# Completing a square for each off-diagonal term: the π and unpaired electrons of the radical cation of thioformamide with its H4–N–C–S dihedral at 90°

CH₃NS⁺, the radical cation of thioformamide (SMILES NC=S), turned about its N–C bond so that the dihedral H4–N–C–S is 90° (from 180°). Bond lengths in Å: C–S 1.65. We keep 3 electrons in 3 localized ROHF/cc-pVDZ orbitals of the doublet, and freeze the other 28. Filled in the mean field: 1 = π(C–S). Half filled: 2 = p(S). Empty: 3 = π*(C–S). Only the repulsion integrals that round to at least 10 millihartree in size are kept, and the mean field of the others is included in h.

H = Σ h_pq E_pq + ½ Σ (pq|rs) (E_pq E_rs − δ_qr E_ps), where E_pq = a†_p↑ a_q↑ + a†_p↓ a_q↓. It is defined by these rounded integrals, in units of 5 millihartree, with h_pq = h_qp and (pq|rs) = (qp|rs) = (rs|pq). Any others are zero.
h11 = −300, h22 = −297, h33 = −218, h13 = 19
(11|11) = 86, (11|22) = 79, (11|33) = 75, (22|22) = 97, (22|33) = 63, (33|33) = 100
(12|12) = 4, (13|13) = 18
(11|13) = −7, (22|13) = −13, (33|13) = 17
(12|23) = −2

Proved bounds are rounded outwards, the gaps between them come from the printed numbers, and a number after “at most” is rounded up. Means, estimates and other approximate numbers below are rounded one at a time, so a list of them can miss its exact total in the last digit, and one that shows as zero may just be small. The bounds and gains that are used to compare choices come from unrounded coefficients, so a proof with rounded ones can differ from them. Choices that are combined are tuned again together, so their gains do not simply add.

The aim is to bound the lowest energy E with two up and one down electron from below, by using the Cauchy–Schwarz inequality to trade every term that moves electrons for terms that only count them.

## A trial state

H is small enough to diagonalize numerically, so we use the ground state and its energy to choose a short trial state, allowing up to nine configurations and 30 determinants in all. For an upper bound, mix these configurations, where |2↑0⟩ means a†_1↑ a†_1↓ a†_2↑ acting on the vacuum, and so on:
φ1 = |2↑0⟩
φ2 = |0↑2⟩
φ3 = |↑↑↓⟩ − |↑↓↑⟩
The determinant |2↑0⟩ has the energy −2·300 − 297 + 86 + 2·79 − 4 = −657. By the Slater–Condon rules, the lower triangle of ⟨φi|H + 657|φj⟩ is
φ1: 0
φ2: 18, 150
φ3: 3, −27, 96
Take ψ = 50 φ1 − 6 φ2 − 3 φ3. Then ⟨ψ|H + 657|ψ⟩ = −6408 and ⟨ψ|ψ⟩ = 2554, so E ≤ −657 − 6408/2554 ≤ −659.50.

## The terms to pay for

Write a1 = a_1↑ and b1 = a_1↓, x1 = a1†a1 and y1 = b1†b1 for their occupations, x1′ = 1 − x1, and so on. Let D be the part of H that is diagonal in these occupations. Measured from −657, D has the values
|2↑0⟩ 0, |↑20⟩ 14, |↑↓↑⟩ 41, |↑↑↓⟩ 55, |20↑⟩ 57, |↓↑↑⟩ 59, |02↑⟩ 68, |0↑2⟩ 150, |↑02⟩ 153

The amplitude of a single hop can depend on the other occupations. Wherever the hop can act, we can rewrite it by using x + x′ = 1 and the fixed numbers of electrons: the x′ add up to 1 and the y add up to 1. We choose the form whose pieces will be cheapest, which usually means factors that are rarely 1 in ψ:
a3†a1: 19 − 7 y1 − 11 x2 − 13 y2 + 17 y3 becomes y1 − 5 y2 + 25 y3
b3†b1: 19 − 7 x1 − 13 x2 − 11 y2 + 17 x3 becomes 23 x1′ + 29 x2′ − x3′

The rest of H is then Σ t (X + X†), with these terms.

| term | X | t | 2t ⟨X⟩ in ψ |
| --- | --- | --- | --- |
| 1 | a1†b2†b1a2 | 4 | 0.00 |
| 2 | a1†b3†b2a2 | −2 | 0.00 |
| 3 | a3†b1†b2a2 | −2 | 0.00 |
| 4 | a1†b3†b1a3 | 18 | 0.00 |
| 5 | a2†b2†b1a1 | 4 | 0.00 |
| 6 | a2†b3†b2a1 | −2 | −0.03 |
| 7 | a3†b2†b1a2 | −2 | −0.23 |
| 8 | a3†b3†b1a1 | 18 | −4.23 |
| 9 | y1a3†a1 | 1 | 0.00 |
| 10 | y2a3†a1 | −5 | 0.00 |
| 11 | y3a3†a1 | 25 | −0.35 |
| 12 | x1′b3†b1 | 23 | 0.00 |
| 13 | x2′b3†b1 | 29 | 0.00 |
| 14 | x3′b3†b1 | −1 | −0.12 |

## Choosing how to factor each term

If X = ±A†B, and α and β are positive with αβ ≥ t², then
α A†A + β B†B + t (X + X†) = (αA ± tB)†(αA ± tB)/α + (β − t²/α) B†B ≥ 0.
So the term can be traded for −α A†A − β B†B, which is diagonal. In a state where these two have the means p and q, the best ratio is α/β = q/p, and the trade costs 2|t| √(pq). We want the factoring with the smallest pq, among those with at most two fermion operators in each factor. To estimate p and q, use ψ, adding 0.001 to the probability of every determinant, without normalizing again, so that none is free.

Term 7, a3†b2†b1a2:
(b2a3)†(b1a2): ⟨x3y2⟩ ≈ 0.0055 and ⟨x2y1⟩ ≈ 0.9809, which costs about 0.29
−(b1†a3)†(b2†a2): ⟨x3y1′⟩ ≈ 0.022 and ⟨x2y2′⟩ ≈ 1.000, which costs about 0.59
(a2†a3)†(b2†b1): ⟨x2′x3⟩ ≈ 0.0065 and ⟨y1y2′⟩ ≈ 0.9819, which costs about 0.32
(b1†b2)†(a3†a2): ⟨y1′y2⟩ ≈ 0.0065 and ⟨x2x3′⟩ ≈ 0.9854, which costs about 0.32
−(a2†b2)†(a3†b1): ⟨x2′y2⟩ ≈ 0.0045 and ⟨x3′y1⟩ ≈ 0.9799, which costs about 0.27
(a2†b1†)†(a3†b2†): ⟨x2′y1′⟩ ≈ 0.0055 and ⟨x3′y2′⟩ ≈ 0.9844, which costs about 0.29
Take −(a2†b2)†(a3†b1).

Term 8, a3†b3†b1a1:
(b3a3)†(b1a1): ⟨x3y3⟩ ≈ 0.0161 and ⟨x1y1⟩ ≈ 0.9809, which costs about 4.52
−(b1†a3)†(b3†a1): ⟨x3y1′⟩ ≈ 0.02162 and ⟨x1y3′⟩ ≈ 0.98638, which costs about 5.26
(a1†a3)†(b3†b1): ⟨x1′x3⟩ ≈ 0.0171 and ⟨y1y3′⟩ ≈ 0.9819, which costs about 4.66
(b1†b3)†(a3†a1): ⟨y1′y3⟩ ≈ 0.0206 and ⟨x1x3′⟩ ≈ 0.9854, which costs about 5.13
−(a1†b3)†(a3†b1): ⟨x1′y3⟩ ≈ 0.0151 and ⟨x3′y1⟩ ≈ 0.9799, which costs about 4.38
(a1†b1†)†(a3†b3†): ⟨x1′y1′⟩ ≈ 0.0161 and ⟨x3′y3′⟩ ≈ 0.9809, which costs about 4.52
Take −(a1†b3)†(a3†b1).

Term 11, y3a3†a1:
(b3a3)†(b3a1): ⟨x3y3⟩ ≈ 0.0161 and ⟨x1y3⟩ ≈ 0.0055, which costs about 0.47
−(a1†b3)†(a3†b3): ⟨x1′y3⟩ ≈ 0.0151 and ⟨x3′y3⟩ ≈ 0.0045, which costs about 0.41
(y3)†(a3†a1): ⟨y3⟩ ≈ 0.02062 and ⟨x1x3′⟩ ≈ 0.98538, which costs about 7.13
(a1†a3)†(y3): ⟨x1′x3⟩ ≈ 0.017 and ⟨y3⟩ ≈ 0.021, which costs about 0.94
Take −(a1†b3)†(a3†b3).

Term 13, x2′b3†b1:
(a2†b3)†(a2†b1): ⟨x2′y3⟩ ≈ 0.001 and ⟨x2′y1⟩ ≈ 0.001, which costs about 0.06
−(a2†b1†)†(a2†b3†): ⟨x2′y1′⟩ ≈ 0.0055 and ⟨x2′y3′⟩ ≈ 0.0055, which costs about 0.32
(x2′)†(b3†b1): ⟨x2′⟩ ≈ 0.00652 and ⟨y1y3′⟩ ≈ 0.98186, which costs about 4.64
(b1†b3)†(x2′): ⟨y1′y3⟩ ≈ 0.0206 and ⟨x2′⟩ ≈ 0.0065, which costs about 0.67
Take (a2†b3)†(a2†b1).

Term 14, x3′b3†b1:
(a3†b3)†(a3†b1): ⟨x3′y3⟩ ≈ 0.0045 and ⟨x3′y1⟩ ≈ 0.9799, which costs about 0.13
−(a3†b1†)†(a3†b3†): ⟨x3′y1′⟩ ≈ 0.006 and ⟨x3′y3′⟩ ≈ 0.981, which costs about 0.15
(x3′)†(b3†b1): ⟨x3′⟩ ≈ 0.985 and ⟨y1y3′⟩ ≈ 0.982, which costs about 1.97
(b1†b3)†(x3′): ⟨y1′y3⟩ ≈ 0.021 and ⟨x3′⟩ ≈ 0.985, which costs about 0.29
Take (a3†b3)†(a3†b1).

## Balancing the squares

Factor the other terms by the same rule. The bound will be the lowest value of what is left of D, so no determinant may be lowered too far. Each proof is tuned with a small margin for rounding and a slight preference for small α and β, which can lower its bound a little. With the ratios that suit ψ, |↓↑↑⟩ would be left at about −108.5. Shifting the ratios numerically, to make the lowest value as high as possible, gives these.

| term | t | X | α A†A | β B†B | slack in ψ |
| --- | --- | --- | --- | --- | --- |
| 1 | 4 | −(a2†b2)†(a1†b1) | 7.16 x2′y2 | 2.24 x1′y1 | 0.03 |
| 2 | −2 | −(a2†b3)†(a1†b2) | 2 x2′y3 | 2 x1′y2 | 0.00 |
| 3 | −2 | −(a2†b1)†(a3†b2) | 2 x2′y1 | 2 x3′y2 | 0.00 |
| 4 | 18 | −(a3†b3)†(a1†b1) | 17.06 x3′y3 | 19 x1′y1 | 0.06 |
| 5 | 4 | −(a1†b2)†(a2†b1) | 4 x1′y2 | 4 x2′y1 | 0.00 |
| 6 | −2 | −(a1†b3)†(a2†b2) | 0.82 x1′y3 | 4.9 x2′y2 | 0.00 |
| 7 | −2 | −(a2†b2)†(a3†b1) | 31 x2′y2 | 0.13 x3′y1 | 0.00 |
| 8 | 18 | −(a1†b3)†(a3†b1) | 116 x1′y3 | 2.8 x3′y1 | 0.15 |
| 9 | 1 | −(a1†b1)†(a3†b1) | 8.9 x1′y1 | 0.12 x3′y1 | 0.12 |
| 10 | −5 | −(a1†b2)†(a3†b2) | 5 x1′y2 | 5 x3′y2 | 0.00 |
| 11 | 25 | −(a1†b3)†(a3†b3) | 19.24 x1′y3 | 32.5 x3′y3 | 0.03 |
| 12 | 23 | (a1†b3)†(a1†b1) | 16.69 x1′y3 | 31.7 x1′y1 | 0.24 |
| 13 | 29 | (a2†b3)†(a2†b1) | 29 x2′y3 | 29 x2′y1 | 0.00 |
| 14 | −1 | (a3†b3)†(a3†b1) | 8.4 x3′y3 | 0.12 x3′y1 | 0.03 |

What is left of D is
|2↑0⟩ −3.17, |↑20⟩ 7, |↑↓↑⟩ −2.06, |↑↑↓⟩ −2.96, |20↑⟩ 22, |↓↑↑⟩ −2.84, |02↑⟩ 57, |0↑2⟩ −2.75, |↑02⟩ 122
Its lowest value gives E ≥ −657 − 3.17 = −660.17. That is at most 0.67 below the upper bound. The slacks in the table account for 0.66, and determinants that are left above the lowest for 0.01.

## Looking for better squares

No ratios can do much better with these squares, because they can't rule out a mixture of determinants with about these probabilities, in which the terms lower the energy by as much as the squares allow:
|2↑0⟩ 0.949, |↑↓↑⟩ 0.0037, |↑↑↓⟩ 0.013, |↓↑↑⟩ 0.012, |0↑2⟩ 0.023
These are rounded, and any under 0.000001 are left out, so they may not add up to exactly 1.

A new square can help only if it rules that mixture out.
- Another factoring can help only if its pq is smaller for the mixture.
- Putting 1 = a†a + aa† between A† and B, for any spin orbital, gives factors with one more fermion operator, which lower fewer determinants.
- A square of two products lets its term lower the energy, whatever its sign in ψ. If the term doesn't really lower the energy, add a third product that cancels the other two on ψ. Its cross terms change other terms' coefficients.

For each term, we scan all the other factorings, and all the ways to insert 1 just once in its present factoring, to find which cost least for the mixture. We also scan the terms' factors for a third product that cancels well. The candidates are the most promising few of each kind, judged by their costs and by the terms' signs in ψ.

With the best unrounded ratios, the squares so far give about −660.13. Here are the candidates that the scan picks, with costs from the unrounded probabilities, and each with the rise from that when all the ratios are balanced again (computed, not proved).
1. Factor some of term 2 as (b3a1)†(b2a2). Its cost for the mixture goes from 0.00 to 0.00. Rise: 0.00.
2. Factor some of term 3 as (b1a3)†(b2a2). Its cost for the mixture goes from 0.00 to 0.00. Rise: 0.00.
3. Square a3†b3 − a1†b1 − 0.5 a1†b3 for term 4. That term's full cost for the mixture is 0.45, and it contributes 0.00 in ψ. Rise: 0.38.
4. Square a1†b3 − a3†b3 − 0.06 a3†b1 for term 11. That term's full cost for the mixture is 0.86, and it contributes −0.35 in ψ. Rise: 0.00.
5. Square a1†b3 + a1†b1 + 2 a2†b2 for term 12. That term's full cost for the mixture is 0.75, and it contributes 0.00 in ψ. Rise: 0.00.
We add them in turn, largest rise first, and keep up to four that each gain more than 0.03 plus 6% of the gap to the upper bound, both alone and on top of those already kept. If together they close less than 15% of that gap, we keep none.
Take candidate 3, for a bound of about −659.75.

We scan again, and try five candidates, but none raises the bound by as much as 0.01 (computed, not proved).

## The improved proof

With |A|² = A†A, subtract
18|a3†b3 − a1†b1 − 0.5 a1†b3|², which takes 18 x3′y3 + 18 x1′y1 + 4.5 x1′y3 from D
That leaves t = 0 for term 4, t = 16 for term 11 and t = 14 for term 12.

| term | t | X | α A†A | β B†B | slack in ψ |
| --- | --- | --- | --- | --- | --- |
| 1 | 4 | −(a2†b2)†(a1†b1) | 4.94 x2′y2 | 3.24 x1′y1 | 0.02 |
| 2 | −2 | −(a2†b3)†(a1†b2) | 2 x2′y3 | 2 x1′y2 | 0.00 |
| 3 | −2 | −(a2†b1)†(a3†b2) | 2 x2′y1 | 2 x3′y2 | 0.00 |
| 5 | 4 | −(a1†b2)†(a2†b1) | 4 x1′y2 | 4 x2′y1 | 0.00 |
| 6 | −2 | −(a1†b3)†(a2†b2) | 0.87 x1′y3 | 4.6 x2′y2 | 0.00 |
| 7 | −2 | −(a2†b2)†(a3†b1) | 33 x2′y2 | 0.13 x3′y1 | 0.01 |
| 8 | 18 | −(a1†b3)†(a3†b1) | 130 x1′y3 | 2.5 x3′y1 | 0.05 |
| 9 | 1 | −(a1†b1)†(a3†b1) | 13 x1′y1 | 0.08 x3′y1 | 0.08 |
| 10 | −5 | −(a1†b2)†(a3†b2) | 5 x1′y2 | 5 x3′y2 | 0.00 |
| 11 | 16 | −(a1†b3)†(a3†b3) | 9.42 x1′y3 | 27.2 x3′y3 | 0.00 |
| 12 | 14 | (a1†b3)†(a1†b1) | 7.37 x1′y3 | 26.6 x1′y1 | 0.10 |
| 13 | 29 | (a2†b3)†(a2†b1) | 29 x2′y3 | 29 x2′y1 | 0.00 |
| 14 | −1 | (a3†b3)†(a3†b1) | 12 x3′y3 | 0.09 x3′y1 | 0.01 |

What is left of D is
|2↑0⟩ −2.8, |↑20⟩ 7, |↑↓↑⟩ −1.54, |↑↑↓⟩ −2.2, |20↑⟩ 22, |↓↑↑⟩ −1.84, |02↑⟩ 57, |0↑2⟩ −2.16, |↑02⟩ 122
Its lowest value gives E ≥ −657 − 2.8 = −659.8. That is at most 0.30 below the upper bound. The slacks in the table account for 0.27, the squares of three products for 0.00, and determinants that are left above the lowest for 0.02. Rounding accounts for the remaining 0.01.

## Result

So −659.80 ≤ E ≤ −659.50 is proved for this Hamiltonian. The window is 0.30 wide (about 1.5 millihartree), against the 2.5 by which the upper bound lies below the lowest determinant. Diagonalizing in floating point gives E ≈ −659.55, which isn't part of the proof.

# The same method for the π and unpaired electrons of the radical cation of thioformamide with its H4–N–C–S dihedral at 30°

CH₃NS⁺, the radical cation of thioformamide (SMILES NC=S), turned about its N–C bond so that the dihedral H4–N–C–S is 30° (from 180°). Bond lengths in Å: N–C 1.30; C–S 1.65. We keep 3 electrons in 3 localized ROHF/cc-pVDZ orbitals of the doublet, and freeze the other 28. Filled in the mean field: 1 = π(C–S). Half filled: 2 = p(S). Empty: 3 = π*(N–C–S). Only the repulsion integrals that round to at least 10 millihartree in size are kept, and the mean field of the others is included in h.

H = Σ h_pq E_pq + ½ Σ (pq|rs) (E_pq E_rs − δ_qr E_ps), where E_pq = a†_p↑ a_q↑ + a†_p↓ a_q↓. It is defined by these rounded integrals, in units of 5 millihartree, with h_pq = h_qp and (pq|rs) = (qp|rs) = (rs|pq). Any others are zero.
h11 = −300, h22 = −297, h33 = −192, h13 = −19
(11|11) = 89, (11|22) = 82, (11|33) = 66, (22|22) = 96, (22|33) = 58, (33|33) = 99
(12|12) = 5, (13|13) = 12
(11|13) = 9, (22|13) = 11, (33|13) = −15
(12|23) = 2

The aim is to bound the lowest energy E with two up and one down electron from below, by using the Cauchy–Schwarz inequality to trade every term that moves electrons for terms that only count them.

## A trial state

H is small enough to diagonalize numerically, so we use the ground state and its energy to choose a short trial state, allowing up to nine configurations and 30 determinants in all. For an upper bound, mix these configurations, where |2↑0⟩ means a†_1↑ a†_1↓ a†_2↑ acting on the vacuum, and so on:
φ1 = |2↑0⟩
φ2 = |0↑2⟩
φ3 = |↑↑↓⟩ − |↑↓↑⟩
The determinant |2↑0⟩ has the energy −2·300 − 297 + 89 + 2·82 − 5 = −649. By the Slater–Condon rules, the lower triangle of ⟨φi|H + 649|φj⟩ is
φ1: 0
φ2: 12, 183
φ3: −3, 27, 115
Take ψ = 50 φ1 − 4 φ2 + 2 φ3. Then ⟨ψ|H + 649|ψ⟩ = −2444 and ⟨ψ|ψ⟩ = 2524, so E ≤ −649 − 2444/2524 ≤ −649.96.

## The terms to pay for

Measured from −649, D has the values
|2↑0⟩ 0, |↑20⟩ 10, |↑↓↑⟩ 54, |↑↑↓⟩ 61, |20↑⟩ 66, |↓↑↑⟩ 66, |02↑⟩ 75, |0↑2⟩ 183, |↑02⟩ 184

The amplitude of a single hop can depend on the other occupations. Wherever the hop can act, we can rewrite it by using x + x′ = 1 and the fixed numbers of electrons: the x′ add up to 1 and the y add up to 1. We choose the form whose pieces will be cheapest, which usually means factors that are rarely 1 in ψ:
a3†a1: −19 + 9 y1 + 9 x2 + 11 y2 − 15 y3 becomes −y1 + y2 − 25 y3
b3†b1: −19 + 9 x1 + 11 x2 + 9 y2 − 15 x3 becomes −23 x1′ − 25 x2′ + x3′

The rest of H is then Σ t (X + X†), with these terms.

| term | X | t | 2t ⟨X⟩ in ψ |
| --- | --- | --- | --- |
| 1 | a1†b2†b1a2 | 5 | 0.00 |
| 2 | a1†b3†b2a2 | 2 | 0.00 |
| 3 | a3†b1†b2a2 | 2 | 0.00 |
| 4 | a1†b3†b1a3 | 12 | 0.00 |
| 5 | a2†b2†b1a1 | 5 | 0.00 |
| 6 | a2†b3†b2a1 | 2 | −0.01 |
| 7 | a3†b2†b1a2 | 2 | −0.16 |
| 8 | a3†b3†b1a1 | 12 | −1.90 |
| 9 | y1a3†a1 | −1 | 0.00 |
| 10 | y2a3†a1 | 1 | 0.00 |
| 11 | y3a3†a1 | −25 | −0.16 |
| 12 | x1′b3†b1 | −23 | 0.00 |
| 13 | x2′b3†b1 | −25 | 0.00 |
| 14 | x3′b3†b1 | 1 | −0.08 |

## Choosing how to factor each term

Term 7, a3†b2†b1a2:
(b2a3)†(b1a2): ⟨x3y2⟩ ≈ 0.0036 and ⟨x2y1⟩ ≈ 0.9925, which costs about 0.24
−(b1†a3)†(b2†a2): ⟨x3y1′⟩ ≈ 0.012 and ⟨x2y2′⟩ ≈ 1.002, which costs about 0.44
(a2†a3)†(b2†b1): ⟨x2′x3⟩ ≈ 0.0046 and ⟨y1y2′⟩ ≈ 0.9935, which costs about 0.27
(b1†b2)†(a3†a2): ⟨y1′y2⟩ ≈ 0.0046 and ⟨x2x3′⟩ ≈ 0.9951, which costs about 0.27
−(a2†b2)†(a3†b1): ⟨x2′y2⟩ ≈ 0.0026 and ⟨x3′y1⟩ ≈ 0.9915, which costs about 0.20
(a2†b1†)†(a3†b2†): ⟨x2′y1′⟩ ≈ 0.0036 and ⟨x3′y2′⟩ ≈ 0.9941, which costs about 0.24
Take −(a2†b2)†(a3†b1).

Term 8, a3†b3†b1a1:
(b3a3)†(b1a1): ⟨x3y3⟩ ≈ 0.0083 and ⟨x1y1⟩ ≈ 0.9925, which costs about 2.18
−(b1†a3)†(b3†a1): ⟨x3y1′⟩ ≈ 0.012 and ⟨x1y3′⟩ ≈ 0.996, which costs about 2.62
(a1†a3)†(b3†b1): ⟨x1′x3⟩ ≈ 0.0093 and ⟨y1y3′⟩ ≈ 0.9935, which costs about 2.31
(b1†b3)†(a3†a1): ⟨y1′y3⟩ ≈ 0.0109 and ⟨x1x3′⟩ ≈ 0.9951, which costs about 2.50
−(a1†b3)†(a3†b1): ⟨x1′y3⟩ ≈ 0.00734 and ⟨x3′y1⟩ ≈ 0.99149, which costs about 2.05
(a1†b1†)†(a3†b3†): ⟨x1′y1′⟩ ≈ 0.0083 and ⟨x3′y3′⟩ ≈ 0.9925, which costs about 2.18
Take −(a1†b3)†(a3†b1).

Term 11, y3a3†a1:
(b3a3)†(b3a1): ⟨x3y3⟩ ≈ 0.0083 and ⟨x1y3⟩ ≈ 0.0036, which costs about 0.27
−(a1†b3)†(a3†b3): ⟨x1′y3⟩ ≈ 0.0073 and ⟨x3′y3⟩ ≈ 0.0026, which costs about 0.22
(y3)†(a3†a1): ⟨y3⟩ ≈ 0.0109 and ⟨x1x3′⟩ ≈ 0.9951, which costs about 5.21
(a1†a3)†(y3): ⟨x1′x3⟩ ≈ 0.009339 and ⟨y3⟩ ≈ 0.010924, which costs about 0.51
Take −(a1†b3)†(a3†b3).

Term 13, x2′b3†b1:
(a2†b3)†(a2†b1): ⟨x2′y3⟩ ≈ 0.001 and ⟨x2′y1⟩ ≈ 0.001, which costs about 0.05
−(a2†b1†)†(a2†b3†): ⟨x2′y1′⟩ ≈ 0.0036 and ⟨x2′y3′⟩ ≈ 0.0036, which costs about 0.18
(x2′)†(b3†b1): ⟨x2′⟩ ≈ 0.00458 and ⟨y1y3′⟩ ≈ 0.99349, which costs about 3.37
(b1†b3)†(x2′): ⟨y1′y3⟩ ≈ 0.0109 and ⟨x2′⟩ ≈ 0.0046, which costs about 0.35
Take (a2†b3)†(a2†b1).

Term 14, x3′b3†b1:
(a3†b3)†(a3†b1): ⟨x3′y3⟩ ≈ 0.0026 and ⟨x3′y1⟩ ≈ 0.9915, which costs about 0.10
−(a3†b1†)†(a3†b3†): ⟨x3′y1′⟩ ≈ 0.0036 and ⟨x3′y3′⟩ ≈ 0.9925, which costs about 0.12
(x3′)†(b3†b1): ⟨x3′⟩ ≈ 0.995 and ⟨y1y3′⟩ ≈ 0.993, which costs about 1.99
(b1†b3)†(x3′): ⟨y1′y3⟩ ≈ 0.011 and ⟨x3′⟩ ≈ 0.995, which costs about 0.21
Take (a3†b3)†(a3†b1).

## Balancing the squares

Factor the other terms by the same rule. With the ratios that suit ψ, |↓↑↑⟩ would be left at about −55.1. Shifting the ratios numerically, to make the lowest value as high as possible, gives these.

| term | t | X | α A†A | β B†B | slack in ψ |
| --- | --- | --- | --- | --- | --- |
| 1 | 5 | −(a2†b2)†(a1†b1) | 6.38 x2′y2 | 3.92 x1′y1 | 0.01 |
| 2 | 2 | −(a2†b3)†(a1†b2) | 2 x2′y3 | 2 x1′y2 | 0.00 |
| 3 | 2 | −(a2†b1)†(a3†b2) | 2 x2′y1 | 2 x3′y2 | 0.00 |
| 4 | 12 | −(a3†b3)†(a1†b1) | 11.43 x3′y3 | 12.6 x1′y1 | 0.02 |
| 5 | 5 | −(a1†b2)†(a2†b1) | 5 x1′y2 | 5 x2′y1 | 0.00 |
| 6 | 2 | −(a1†b3)†(a2†b2) | 1.12 x1′y3 | 3.6 x2′y2 | 0.00 |
| 7 | 2 | −(a2†b2)†(a3†b1) | 44 x2′y2 | 0.1 x3′y1 | 0.01 |
| 8 | 12 | −(a1†b3)†(a3†b1) | 147 x1′y3 | 0.98 x3′y1 | 0.00 |
| 9 | −1 | −(a1†b1)†(a3†b1) | 17 x1′y1 | 0.06 x3′y1 | 0.06 |
| 10 | 1 | −(a1†b2)†(a3†b2) | x1′y2 | x3′y2 | 0.00 |
| 11 | −25 | −(a1†b3)†(a3†b3) | 18.5 x1′y3 | 33.8 x3′y3 | 0.01 |
| 12 | −23 | (a1†b3)†(a1†b1) | 16.13 x1′y3 | 32.8 x1′y1 | 0.10 |
| 13 | −25 | (a2†b3)†(a2†b1) | 25 x2′y3 | 25 x2′y1 | 0.00 |
| 14 | 1 | (a3†b3)†(a3†b1) | 16 x3′y3 | 0.07 x3′y1 | 0.02 |

What is left of D is
|2↑0⟩ −1.21, |↑20⟩ 7, |↑↓↑⟩ 0.02, |↑↑↓⟩ −0.23, |20↑⟩ 34, |↓↑↑⟩ −0.32, |02↑⟩ 67, |0↑2⟩ 0.25, |↑02⟩ 157
Its lowest value gives E ≥ −649 − 1.21 = −650.21. That is at most 0.25 below the upper bound. The slacks in the table account for 0.23, and determinants that are left above the lowest for 0.01. Rounding accounts for the remaining 0.01.

## Looking for better squares

No ratios can do much better with these squares, because they can't rule out a mixture of determinants with about these probabilities, in which the terms lower the energy by as much as the squares allow:
|2↑0⟩ 0.985, |↑↓↑⟩ 0.0019, |↑↑↓⟩ 0.0035, |↓↑↑⟩ 0.0031, |0↑2⟩ 0.0064
These are rounded, and any under 0.000001 are left out, so they may not add up to exactly 1.

With the best unrounded ratios, the squares so far give about −650.17. Here are the candidates that the scan picks, with costs from the unrounded probabilities, and each with the rise from that when all the ratios are balanced again (computed, not proved).
1. Factor some of term 2 as (b3a1)†(b2a2). Its cost for the mixture goes from 0.00 to 0.00. Rise: 0.00.
2. Factor some of term 3 as (b1a3)†(b2a2). Its cost for the mixture goes from 0.00 to 0.00. Rise: 0.00.
3. Square a3†b3 − a1†b1 + 0.5 a1†b3 for term 4. That term's full cost for the mixture is 0.08, and it contributes 0.00 in ψ. Rise: 0.08.
4. Square a1†b3 + a3†b3 − 0.04 a3†b1 for term 11. That term's full cost for the mixture is 0.24, and it contributes −0.16 in ψ. Rise: 0.00.
5. Square a1†b3 − a1†b1 − 2 a2†b2 for term 12. That term's full cost for the mixture is 0.21, and it contributes 0.00 in ψ. Rise: 0.00.
Take candidate 3, for a bound of about −650.09.

We scan again, and try five candidates, but none raises the bound by as much as 0.01 (computed, not proved).

## The improved proof

With |A|² = A†A, subtract
12|a3†b3 − a1†b1 + 0.5 a1†b3|², which takes 12 x3′y3 + 12 x1′y1 + 3 x1′y3 from D
That leaves t = 0 for term 4, t = −19 for term 11 and t = −17 for term 12.

| term | t | X | α A†A | β B†B | slack in ψ |
| --- | --- | --- | --- | --- | --- |
| 1 | 5 | −(a2†b2)†(a1†b1) | 5.28 x2′y2 | 4.74 x1′y1 | 0.01 |
| 2 | 2 | −(a2†b3)†(a1†b2) | 2 x2′y3 | 2 x1′y2 | 0.00 |
| 3 | 2 | −(a2†b1)†(a3†b2) | 2 x2′y1 | 2 x3′y2 | 0.00 |
| 5 | 5 | −(a1†b2)†(a2†b1) | 5 x1′y2 | 5 x2′y1 | 0.00 |
| 6 | 2 | −(a1†b3)†(a2†b2) | 1.15 x1′y3 | 3.5 x2′y2 | 0.00 |
| 7 | 2 | −(a2†b2)†(a3†b1) | 46 x2′y2 | 0.09 x3′y1 | 0.00 |
| 8 | 12 | −(a1†b3)†(a3†b1) | 157 x1′y3 | 0.92 x3′y1 | 0.00 |
| 9 | −1 | −(a1†b1)†(a3†b1) | 21 x1′y1 | 0.05 x3′y1 | 0.05 |
| 10 | 1 | −(a1†b2)†(a3†b2) | x1′y2 | x3′y2 | 0.00 |
| 11 | −19 | −(a1†b3)†(a3†b3) | 12.24 x1′y3 | 29.5 x3′y3 | 0.00 |
| 12 | −17 | (a1†b3)†(a1†b1) | 10.22 x1′y3 | 28.3 x1′y1 | 0.06 |
| 13 | −25 | (a2†b3)†(a2†b1) | 25 x2′y3 | 25 x2′y1 | 0.00 |
| 14 | 1 | (a3†b3)†(a3†b1) | 20 x3′y3 | 0.05 x3′y1 | 0.00 |

What is left of D is
|2↑0⟩ −1.11, |↑20⟩ 7, |↑↓↑⟩ −0.78, |↑↑↓⟩ −0.5, |20↑⟩ 34, |↓↑↑⟩ −0.04, |02↑⟩ 67, |0↑2⟩ −0.61, |↑02⟩ 157
Its lowest value gives E ≥ −649 − 1.11 = −650.11. That is at most 0.15 below the upper bound. The slacks in the table account for 0.12, the squares of three products for 0.00, and determinants that are left above the lowest for 0.00. Rounding accounts for the remaining 0.03.

## Result

So −650.11 ≤ E ≤ −649.96 is proved for this Hamiltonian. The window is 0.15 wide (about 0.75 millihartree), against the 0.96 by which the upper bound lies below the lowest determinant. Diagonalizing in floating point gives E ≈ −649.99, which isn't part of the proof.